The spinless Salpeter equation for two quarks of mass 0.5 GeV in a Coulomb, logarithmic and linear potential

In the continuum in three dimensions (ħ = c = 1, r in GeV⁻¹), H = 2√(p² + 0.25) + V(r), with V = −0.25/r + 0.4 ln r + 0.1r. Bound the lowest level E for ℓ = 0, 1 and 3. Gaps are relative to the kinetic energy, without the rest mass.

Bounds are rounded outwards (lower ones down, upper ones up). Gaps and other percentages come from the printed numbers.

Two local substitutes for the root give lower bounds. One is Herbst's inequality, which in the sector ℓ is |p| ≥ C/r with C = 2Γ(ℓ/2 + 1)²/Γ(ℓ/2 + ½)². It's applied after √(p² + 0.25) ≥ s|p| + 0.5√(1 − s²) for any s in [0, 1]. The other uses that the square root is operator monotone: for any φ(r), 0.25 + p² ≥ M = 0.25 + φ′ + (2ℓ + 2)φ/r − φ², so H ≥ V + 2√M if M ≥ 0. From above, the root lies below each tangent (0.25 + p² + μ²)/(2μ), which gives a Schrödinger operator, and Ritz's method can take it exactly in momentum space. All bounds are proved in interval arithmetic. Brackets show the gap to the best bound on the other side.

For ℓ = 0, where the kinetic energy is about 0.501 (uncertified):
- With C = 2/π and s = 0.72, V + 1.44C/r ≥ 0.7475, with its minimum at r ≈ 1.3, and the mass adds about 0.6940, so E ≥ 1.441 (86%).
- φ = 0.5/r gives M = 0.25/r² + 0.25 and E ≥ 1.263 (121%), tightest at r ≈ 0.95.
- φ = 0.03/r + 0.5r/(0.2 + r) gives M = 0.0291/r² + 0.25 + 1.47/(0.2 + r) − 0.5r/(0.2 + r)² − 0.25r²/(0.2 + r)² and E ≥ 1.781 (18%), tightest at r ≈ 1.8.
- φ = 0.036/r + 0.352r/(0.2 + r) + 2.18r/(25 + r²) gives M = 0.034704/r² + 0.25 + 1.030656/(0.2 + r) − 0.352r/(0.2 + r)² − 0.123904r²/(0.2 + r)² + 6.38304/(25 + r²) − 1.53472r²/((0.2 + r)(25 + r²)) − 9.1124r²/(25 + r²)² and E ≥ 1.845 (5.3%), tightest at r ≈ 1.0 and 3.0.
- The best φ solves a Klein–Gordon problem: a validated node count shows 0.25 + p² ≥ max(1.853 − V, 0)²/4, so E ≥ 1.853 (3.7%).
- The nonrelativistic tangent μ = 0.5 adds 1 to the level of p²/0.5 + V, at most 1.0022, so E ≤ 2.003 (30%).
- The tangent μ = 0.74 adds about 1.0778 to the level of p²/0.74 + V, at most 0.8452, so E ≤ 1.923 (14%).
- The radial function e^(−0.62r) has ⟨V⟩ ≈ 0.3700 and ⟨p²⟩ = 0.3844, so Jensen's inequality would put its kinetic term below 1.5930. Its momentum density, ∝ p²/(p² + 0.3844)⁴, gives about 1.5045, so E ≤ 1.875 (4.4%).
- Polynomials of 4, 6 and 8 terms times e^(−1.2r) give E ≤ 1.87201, 1.87155 and 1.87154 (1.3 s).
So 1.853 ≤ E ≤ 1.87154, a gap of 3.7%. The last Ritz step gained under 0.1% of that.

For ℓ = 1, where the kinetic energy is about 0.544 (uncertified):
- With C = π/2 and s = 0.74, V + 1.48C/r ≥ 1.431, with its minimum at r ≈ 3.0, and the mass adds about 0.6726, so E ≥ 2.103 (50%).
- φ = 1.5/r gives M = 2.25/r² + 0.25 and E ≥ 2.068 (56%), tightest at r ≈ 2.8.
- φ = 0.4/r + 0.1745r e^(−0.1r) gives M = 1.04/r² + 0.25 + 0.7329e^(−0.1r) − 0.01745r e^(−0.1r) − 0.03045025r²e^(−0.2r) and E ≥ 2.346 (4.9%), tightest at r ≈ 2.4 and 8.3.
- φ = 0.054/r + 0.1169r e^(−0.1r) + 0.2407r/√(1 + r²) gives M = 0.159084/r² + 0.25 + 0.5718748e^(−0.1r) − 0.01169r e^(−0.1r) − 0.01366561r²e^(−0.2r) + 1.1775044/√(1 + r²) − 0.05627566r²e^(−0.1r)/√(1 + r²) − 0.05793649r²/(1 + r²) − 0.2407r²/(1 + r²)^(3/2) and E ≥ 2.3656 (1.3%), tightest at r ≈ 2.4 and 5.5.
- The best φ gives E ≥ 2.3666 (1.2%).
- The nonrelativistic tangent μ = 0.5 adds 1 to the level of p²/0.5 + V, at most 1.50881, so E ≤ 2.5089 (26%).
- The tangent μ = 0.77 adds about 1.09468 to the level of p²/0.77 + V, at most 1.31180, so E ≤ 2.4065 (7.3%).
- The radial function r e^(−0.63r) has ⟨V⟩ ≈ 0.82808 and ⟨p²⟩ = 0.3969, so Jensen's inequality would put its kinetic term below 1.60861. Its momentum density, ∝ p⁴/(p² + 0.3969)⁶, gives about 1.55145, so E ≤ 2.3796 (2.4%).
- Polynomials of 4, 6 and 8 terms times r e^(−r) give E ≤ 2.372892, 2.372891 and 2.372891 (1.4 s).
So 2.3666 ≤ E ≤ 2.372891, a gap of 1.2%. The last Ritz step gained under 0.1% of that.

For ℓ = 3, where the kinetic energy is about 0.686 (uncertified):
- With C = 9π/8 and s = 0.79, V + 1.58C/r ≥ 2.2016, with its minimum at r ≈ 5.6, and the mass adds about 0.6131, so E ≥ 2.814 (26%).
- φ = 4/r gives M = 12/r² + 0.25 and E ≥ 2.794 (29%), tightest at r ≈ 5.5.
- φ = 0.18/r + 0.184r e^(−0.1r) gives M = 1.2276/r² + 0.25 + 1.58976e^(−0.1r) − 0.0184r e^(−0.1r) − 0.033856r²e^(−0.2r) and E ≥ 2.980 (2.0%), tightest at r ≈ 6.8.
- φ = 0.35/r + 0.136r e^(−0.1r) + 0.478r/√(400 + r²) gives M = 2.3275/r² + 0.25 + 1.1288e^(−0.1r) − 0.0136r e^(−0.1r) − 0.018496r²e^(−0.2r) + 3.9674/√(400 + r²) − 0.130016r²e^(−0.1r)/√(400 + r²) − 0.228484r²/(400 + r²) − 0.478r²/(400 + r²)^(3/2) and E ≥ 2.9886 (0.71%), tightest at r ≈ 4.2 and 7.8.
- The best φ gives E ≥ 2.9905 (0.44%).
- The nonrelativistic tangent μ = 0.5 adds 1 to the level of p²/0.5 + V, at most 2.18050, so E ≤ 3.1805 (28%).
- The tangent μ = 0.84 adds about 1.13762 to the level of p²/0.84 + V, at most 1.88115, so E ≤ 3.0188 (4.1%).
- The radial function r³ e^(−0.71r) has ⟨V⟩ ≈ 1.30542 and ⟨p²⟩ = 0.5041, so Jensen's inequality would put its kinetic term below 1.73678. Its momentum density, ∝ p⁸/(p² + 0.5041)¹⁰, gives about 1.69527, so E ≤ 3.0007 (1.5%).
- Polynomials of 4, 6 and 8 terms times r³ e^(−r) give E ≤ 2.993513, 2.993497 and 2.993497 (1.5 s).
So 2.9905 ≤ E ≤ 2.993497, a gap of 0.44%. The last Ritz step gained under 0.1% of that.

The step from ℓ = 0 to ℓ = 1 is therefore between 0.495 and 0.520 GeV.